Effective mass along ∇z from the ground state's density, in a rhombohedral lattice with space group R3̄m

In the infinite continuum, H = −∇² + (∇²√ρ)/√ρ has ground state √ρ, where

ρ = 1 − 0.1 C₁ − 0.2 C₂
C₁ = cos(x + z) + cos(y − z) + cos(x − y − z)
C₂ = cos(2x − z) + cos(2y + z) + cos(2x − 2y + z)

The coordinates are the phases of the reciprocal basis vectors, in which ∇² = ∂x² + ∂x∂y + ∂y² + 0.75∂z². For small k along ∇z the lowest band is φ|k|². Bound φ = m/m*, which is also a mean-field condensate's superfluid fraction at this density.

Bounds are rounded outwards (lower ones down, upper ones up). Percentages come from the printed numbers.

For periodic u, the state √ρ exp(iκ(z + u)) has energy κ²J, where J = ⟨ρ|∇(z + u)|²⟩ is a mean over the cell. The best u is exact to order κ², so φ = min J/0.75. Term by term, 0.1 ≤ ρ ≤ 1.9, so φ ≥ 0.1. By Cauchy–Schwarz, any conserved current also gives a lower bound. A uniform one gives φ ≥ 1/⟨1/ρ⟩ ≥ 0.89, and straight streamlines (Leggett) the mean of each line's harmonic mean, φ ≥ 0.91. At fixed z, ρ averages to 1, so no u(z) improves on φ ≤ 1.

Any u has a residual r = ∇·ρ∇(z + u), and correcting it would lower J by exactly ⟨r (−∇·ρ∇)⁻¹ r⟩. Replacing ρ there by its extremes puts the minimum between J − R/0.1 and J − R/1.9, where R = ⟨r (−∇²)⁻¹ r⟩. These seven waves are needed, with −∇²f = tf:

wave | t | mean square
f₁ = sin(x + z) − sin(y − z) − sin(x − y − z) | 1.75 | 3/2
f₂ = sin(2x − z) − sin(2y + z) − sin(2x − 2y + z) | 4.75 | 3/2
f₃ = sin(x − 2z) − sin(y + 2z) − sin(x − y + 2z) | 4 | 3/2
f₄ = sin(2x + 2z) − sin(2y − 2z) − sin(2x − 2y − 2z) | 7 | 3/2
f₅ = sin 3x − sin 3y − sin(3x − 3y) | 9 | 3/2
f₆ = sin(3x − 2y + 2z) − sin(3x − y − 2z) + sin(2x − 3y + 2z) − sin(2x + y − 2z) − sin(x − 3y − 2z) + sin(x + 2y + 2z) | 10 | 3
f₇ = sin(4x − 2z) − sin(4y + 2z) − sin(4x − 4y + 2z) | 19 | 3/2

∇z·∇C₁ = −0.75 f₁ and ∇z·∇C₂ = 0.75 f₂. So u = 0 has r = 0.075 f₁ − 0.15 f₂ and R = 0.075²×(3/2)/1.75 + 0.15²×(3/2)/4.75 ≈ 0.01193, giving 0.840 ≤ φ ≤ 0.992, which gains nothing from below. Next vary u in f₁ and f₂.

−∇·(C₁∇f₁) = −2 f₃ + (7/4) f₄
−∇·(C₂∇f₁) = −(1/4) f₃ + (3/2) f₅ + (7/4) f₆
−∇·(C₁∇f₂) = (7/4) f₃ + 3 f₅ − (13/4) f₆
−∇·(C₂∇f₂) = −(7/2) f₄ + (19/4) f₇

With coefficients c₁ and c₂, J = 0.75 − 0.225 c₁ + 0.45 c₂ + 2.625 c₁² + 7.125 c₂². Near its minimum, u = 0.043 f₁ − 0.032 f₂ has J ≈ 0.738075 and
r = −0.00025 f₁ + 0.002 f₂ − 0.01635 f₃ + 0.029925 f₄ + 0.0033 f₅ + 0.02545 f₆ − 0.0304 f₇.
Then R ≈ 0.000563 (its largest parts being 35% from f₆, 34% from f₄ and 18% from f₃), so 0.9765 ≤ φ ≤ 0.9838. The best u has the symmetry of ∇z·∇ρ, and all such waves up to a cutoff give:

symmetrized waves in u | J/0.75 ≤ | φ ≥ | φ ≤ | width/(1 − φ) | time
3 with t ≤ 4.75 | 0.9840 | 0.9777 | 0.9837 | 36% | 5 ms
7 with t ≤ 9 | 0.9837 | 0.9797 | 0.9835 | 23% | 1 ms
16 with t ≤ 16.75 | 0.9834 | 0.9820 | 0.9833 | 7.7% | 0.9 ms
36 with t ≤ 31 | 0.983193 | 0.983136 | 0.983190 | 0.32% | 1 ms
81 with t ≤ 55 | 0.9831834 | 0.9831767 | 0.9831830 | 0.037% | 7 ms
180 with t ≤ 97.75 | 0.98318207 | 0.98318144 | 0.98318204 | 0.0036% | 16 ms
399 with t ≤ 171.75 | 0.98318193 | 0.98318189 | 0.98318193 | 0.00024% | 67 ms

So 1.01710575 ≤ m*/m ≤ 1.01710580. Second order in ρ − 1 gives 1 − 0.01193/0.75, which is provably too high, by about 5.4% of 1 − φ. Along ∇x, φ lies in [0.9684, 0.9685], so that direction is heavier.

Changing the modulation gives:

ρ | second order | certified φ
1 − 0.05 C₁ − 0.1 C₂ | 0.9960 | [0.9959, 0.9960]
1 − 0.2 C₂ | 0.9905 | [0.9902, 0.9903]
1 − 0.1 C₁ | 0.9936 | [0.9935, 0.9936]